H₂⁺ at a bond length of 10 in a spheroidal cavity, lowest πu state: a lower bound from the local energy, built term by term

An electron moves around two fixed nuclei on the z axis: A, of charge 1, at z = −5, and B, of charge 1, at z = 5. Its distances are a from A and b from B. A hard wall confines it to a + b ≤ 15. E is the lowest level with angular momentum 1 about the z axis. In atomic units, without the constant Coulomb energy between A and B,
  H = −∇²/2 + V, with V = −1/a − 1/b.
A large variational calculation gives E ≈ −0.094713 (computed). The task is to prove a lower bound without a basis set.

Use the prolate spheroidal coordinates λ = (a + b)/10 and μ = (a − b)/10, and let p = λ² − μ², so that 1 ≤ λ ≤ 3/2, −1 ≤ μ ≤ 1 and V = −2λ/(5p). The lowest state is unique and has no nodes beyond those that its symmetry forces, so it is χ times a function of λ and μ that is even in μ, where χ = x + iy. As ∇²χ = 0, ∇²(χf) = χΔf, where Δf = ∇²f + 2∇χ·∇f/χ. Then
  |∇λ|² = (λ² − 1)/(25p), |∇μ|² = (1 − μ²)/(25p), ∇λ·∇μ = 0, Δλ = 4λ/(25p), Δμ = −4μ/(25p).

The local energy of φ = χ exp(−S) is
  W = Hφ/φ = V + ΔS/2 − |∇S|²/2.
For any state ψ of this form, integration by parts gives ⟨ψ|H − W|ψ⟩ = ∫|∇ψ − ψ∇φ/φ|²/2 ≥ 0, so E ≥ inf W (Barta's inequality). Here S must be finite inside the region. It may have cusps, but no kink across a surface, which would add a delta function to W. W is concave in the coefficients of S, so optimizing them is a convex problem with one constraint for each configuration, and only a few constraints are active. Adding a multiple of f to S changes W at the rate Δf/2 − ∇S·∇f. It can raise the best bound by at most its coefficient times the sum of these rates, weighted by the active constraints' Lagrange multipliers. Limits are for ε → 0⁺. Where W diverges, the constraint is that its leading coefficient is not negative, and the rates are those of that coefficient. The rates use the printed coefficients. Multipliers and optimized values are only computed. The multipliers add up to 1, apart from those where W diverges, and negligible ones are left out. “Proved” means that W ≥ the bound, with its denominators cleared, was verified rigorously for all configurations by Bernstein subdivision. Proved bounds are rounded down, and the gaps and their percentages come from the bounds and E as printed.

Start with S = αλ + β ln(1.5 − λ), for which
  W = 2(α − 5)λ/(25p) − 2βλ/(25p(1.5 − λ)) − β(λ² − 1)/(50p(1.5 − λ)²) − (α − β/(1.5 − λ))²(λ² − 1)/(50p).
With β = −0.8 and α = 3.4, E ≥ −0.34 is proved, which leaves a gap of 0.25 to the computed E.
At the optimum, the active constraints are:
  (1) λ = 1.318, μ = 1 (on the axis, 1.6 from B): multiplier 1
  (2) λ = 1 + ε, μ = 1 (at B): εW → α/25 − 2β/25 − 1/5, multiplier 4.3
Constraint (1) lies on μ = 1, where
  W = −4βλ/(25(3 − 2λ)(λ² − 1)) − 2β/(25(3 − 2λ)²) + 2(α − 5)λ/(25(λ² − 1)) − (α − 2β/(3 − 2λ))²/50.

Each new term comes from a scan of simple ones, with constants sized from the variational wave function. Every candidate in turn is added, with all the coefficients roughly optimized, and one is picked by how much of the gap it closes, with a penalty for a long Δf. The other candidates shown are sampled afterwards, favouring those that gain, but leaving out any that beat it or nearly tie. Pairs of the candidates shown are tried too, though some may be skipped. A pair is kept only if it looks clearly better than those tried that include the term picked and have no tiny coefficient. The search also tries dropping a term that it added earlier, or changing any constant in it. These tries are reported only when they are adopted.

Round 1. About 35 candidates are tried for a term γf, including these:
  f = μ², Δf = 2(1 − 5μ²)/(25p).
  f = ln(3 + λ² − μ²), Δf = (4(λ² − μ² − λ⁴ + μ⁴)/(3 + λ² − μ²)² − 2(2 − 5λ² − 5μ²)/(3 + λ² − μ²))/(25p).
  f = μ²/(0.5 + μ²), Δf = (2(1 − 5μ²)/(0.5 + μ²) + 2(9μ⁴ − 5μ²)/(0.5 + μ²)² + 8(μ⁴ − μ⁶)/(0.5 + μ²)³)/(25p).
  f = λ/(1 + λ), Δf = 2/(25(1 + λ)(λ² − μ²)).
  f = ln(3 + λ + μ) + ln(3 + λ − μ), Δf = (4(λ − μ)/(3 + λ + μ) + (μ² − λ²)/(3 + λ + μ)² + 4(λ + μ)/(3 + λ − μ) + (μ² − λ²)/(3 + λ − μ)²)/(25p).
  f = μ⁴/λ², Δf = 6(2μ²/λ² − μ⁴/λ⁴ − 5μ⁴/λ²)/(25p).
With all the coefficients optimized again:
  f | rates at (1), (2) | weighted sum | best γ | bound
  μ² | −0.22, −0.08 | −0.56 | −0.56 | −0.100
  ln(3 + λ² − μ²) | −0.060, 0.053 | 0.17 | 2.2 | −0.105
  μ²/(0.5 + μ²) | −0.048, −0.018 | −0.13 | −1.4 | −0.162
  λ/(1 + λ) | −0.035, 0.01 | 0.008 | 4.8 | −0.309
  ln(3 + λ + μ) + ln(3 + λ − μ) | −0.073, 0.027 | 0.043 | 10 | −0.110
  μ⁴/λ² | −0.063, −0.24 | −1.1 | −0.54 | −0.130
Keep μ², so that S = αλ + β ln(1.5 − λ) + γμ².
With γ = −0.55, β = −1 and α = 2.2, E ≥ −0.1007 is proved, which leaves a gap of 0.0060.
At the optimum, the active constraints are:
  (1) λ = 1.199, μ = 0.54 (3.3 from B): multiplier 1
  (2) λ = 1.5 − ε, μ = 0 (at the wall, in the midplane): ε²W → −β²/90 − β/90, multiplier 7.6

Round 2. About 35 candidates are tried for a term δf, including these:
  f = ln(3 − μ²), Δf = (2(5μ² − 1)/(3 − μ²) + 4(μ⁴ − μ²)/(3 − μ²)²)/(25p).
  f = 1/λ², Δf = −2(3/λ⁴ + 1/λ²)/(25p).
  f = ln(2 + μ) + ln(2 − μ), Δf = (−4μ/(2 + μ) − (1 − μ²)/(2 + μ)² + 4μ/(2 − μ) − (1 − μ²)/(2 − μ)²)/(25p).
  f = ln(1 + λ + μ) + ln(1 + λ − μ), Δf = (4(λ − μ)/(1 + λ + μ) + (μ² − λ²)/(1 + λ + μ)² + 4(λ + μ)/(1 + λ − μ) + (μ² − λ²)/(1 + λ − μ)²)/(25p).
  f = μ²/(0.5 + μ²).
  f = λ³, Δf = 6(3λ³ − λ)/(25p).
  f = μ²/(0.5 + λ), Δf = (2(1 − 5μ²)/(0.5 + λ) − 4λμ²/(0.5 + λ)² + 2μ²(λ² − 1)/(0.5 + λ)³)/(25p).
With all the coefficients optimized again:
  f | rates at (1), (2) | weighted sum | best δ | bound
  ln(3 − μ²) | −0.0019, 0 | −0.0019 | −0.48 | −0.0996
  1/λ² | 0.023, 0 | 0.023 | 0.14 | −0.0975
  ln(2 + μ) + ln(2 − μ) | −0.0010, 0 | −0.001 | −0.96 | −0.0995
  ln(1 + λ + μ) + ln(1 + λ − μ) | −0.0051, 0 | −0.0051 | −0.46 | −0.0985
  μ²/(0.5 + μ²) | −0.029, 0 | −0.029 | −0.031 | −0.0997
  λ³ | 0.052, 0 | 0.052 | 0.083 | −0.0960
  μ²/(0.5 + λ) | 0.00090, 0 | 0.0009 | 0.52 | −0.1000
Keep λ³, so that S = αλ + β ln(1.5 − λ) + γμ² + δλ³.
With δ = 0.083, γ = −0.53, β = −0.999 and α = 1.848, E ≥ −0.09607 is proved, which leaves a gap of 0.0014.
At the optimum, the active constraints are:
  (1) λ = 1.145, μ = 0.54 (3.0 from B): multiplier 0.88
  (2) λ = 1.396, μ = 0.53 (4.3 from B): multiplier 0.12

Round 3. About 25 candidates are tried for a term ηf, including these:
  f = μ²/λ, Δf = 2(1/λ − μ²/λ³ − 6μ²/λ)/(25p).
  f = μ²/(0.5 + λ).
  f = λμ², Δf = 2(λ − 3λμ²)/(25p).
  f = μ⁴, Δf = 4(3μ² − 7μ⁴)/(25p).
  f = ln(3 − μ²).
  f = μ²/(0.5 + μ²).
  f = 1/(2 + μ) + 1/(2 − μ), Δf = (4μ/(2 + μ)² + 2(1 − μ²)/(2 + μ)³ − 4μ/(2 − μ)² + 2(1 − μ²)/(2 − μ)³)/(25p).
With all the coefficients optimized again:
  f | rates at (1), (2) | weighted sum | best η | bound
  μ²/λ | −0.00476, 0.0323 | −0.00031 | no gain (meaning under about 1% of what is left to gain)
  μ²/(0.5 + λ) | −0.0028, 0.017 | −0.00042 | no gain
  λμ² | 0.00755, −0.0567 | −0.00016 | no gain
  μ⁴ | 0.032, 0.020 | 0.031 | 0.037 | −0.09498
  ln(3 − μ²) | −0.0019, −0.0015 | −0.0019 | −0.44 | −0.09521
  μ²/(0.5 + μ²) | −0.033, −0.020 | −0.031 | −0.028 | −0.09534
  1/(2 + μ) + 1/(2 − μ) | 0.0023, 0.0017 | 0.0022 | 0.37 | −0.09523
Keep μ⁴, so that S = αλ + β ln(1.5 − λ) + γμ² + δλ³ + ημ⁴.
With η = 0.036, δ = 0.084, γ = −0.5313, β = −0.999 and α = 1.8414, E ≥ −0.095 is proved, which leaves a gap of 0.00029.
At the optimum, the active constraints are:
  (1) λ = 1.145, μ = 0.43 (3.6 from B): multiplier 0.86
  (2) λ = 1.396, μ = 0.43 (4.8 from B): multiplier 0.1
  (3) λ = 1.15, μ = 1 (on the axis, 0.75 from B): multiplier 0.02
  (4) λ = 1.397, μ = 1 (on the axis, 2.0 from B): multiplier 0.02

Round 4. About 20 candidates are tried for a term ζf, including these:
  f = 1/(1.3 + μ) + 1/(1.3 − μ), Δf = (4μ/(1.3 + μ)² + 2(1 − μ²)/(1.3 + μ)³ − 4μ/(1.3 − μ)² + 2(1 − μ²)/(1.3 − μ)³)/(25p).
  f = ln(λ² + μ²), Δf = 2(2 + 3λ² + 3μ²)/(25(λ² + μ²)²).
  f = ln(0.5 + μ²), Δf = (2(1 − 5μ²)/(0.5 + μ²) + 4(μ⁴ − μ²)/(0.5 + μ²)²)/(25p).
  f = ln(1.3 + μ) + ln(1.3 − μ), Δf = (−4μ/(1.3 + μ) − (1 − μ²)/(1.3 + μ)² + 4μ/(1.3 − μ) − (1 − μ²)/(1.3 − μ)²)/(25p).
  f = λμ².
  f = μ²/(0.5 + μ²).
With all the coefficients optimized again:
  f | rates at (1), (2), (3), (4) | weighted sum | best ζ | bound
  1/(1.3 + μ) + 1/(1.3 − μ) | 0.032, 0.021, −2.7, −0.92 | −0.043 | −0.0063 | −0.094878
  ln(λ² + μ²) | 0.039, −0.26, −0.13, −0.41 | −0.0033 | no gain
  ln(0.5 + μ²) | −0.0027, −0.0017, −0.33, −0.11 | −0.011 | −0.011 | −0.094878
  ln(1.3 + μ) + ln(1.3 − μ) | −0.014, −0.0089, 0.72, 0.24 | 0.0063 | 0.040 | −0.094870
  λμ² | 0.021, −0.024, −0.49, −0.60 | −0.0061 | no gain
  μ²/(0.5 + μ²) | −0.019, −0.012, −0.11, −0.037 | −0.020 | −0.0056 | −0.094892
Keep ln(1.3 + μ) + ln(1.3 − μ), so that S = αλ + β ln(1.5 − λ) + γμ² + δλ³ + ημ⁴ + ζ(ln(1.3 + μ) + ln(1.3 − μ)).
With ζ = 0.04, η = 0.05, δ = 0.084, γ = −0.509, β = −0.999 and α = 1.841, E ≥ −0.094877 is proved, which leaves a gap of 0.00016.

In all, S = 1.841λ − 0.999 ln(1.5 − λ) − 0.509μ² + 0.084λ³ + 0.05μ⁴ + 0.04(ln(1.3 + μ) + ln(1.3 − μ))
gives E ≥ −0.094877. The gap is 0.067% of the first one. Optimized, all the terms give −0.094870, and leaving out one that was added earlier would give:
  without μ²: −0.09669
  without λ³: −0.0992
  without μ⁴: −0.09545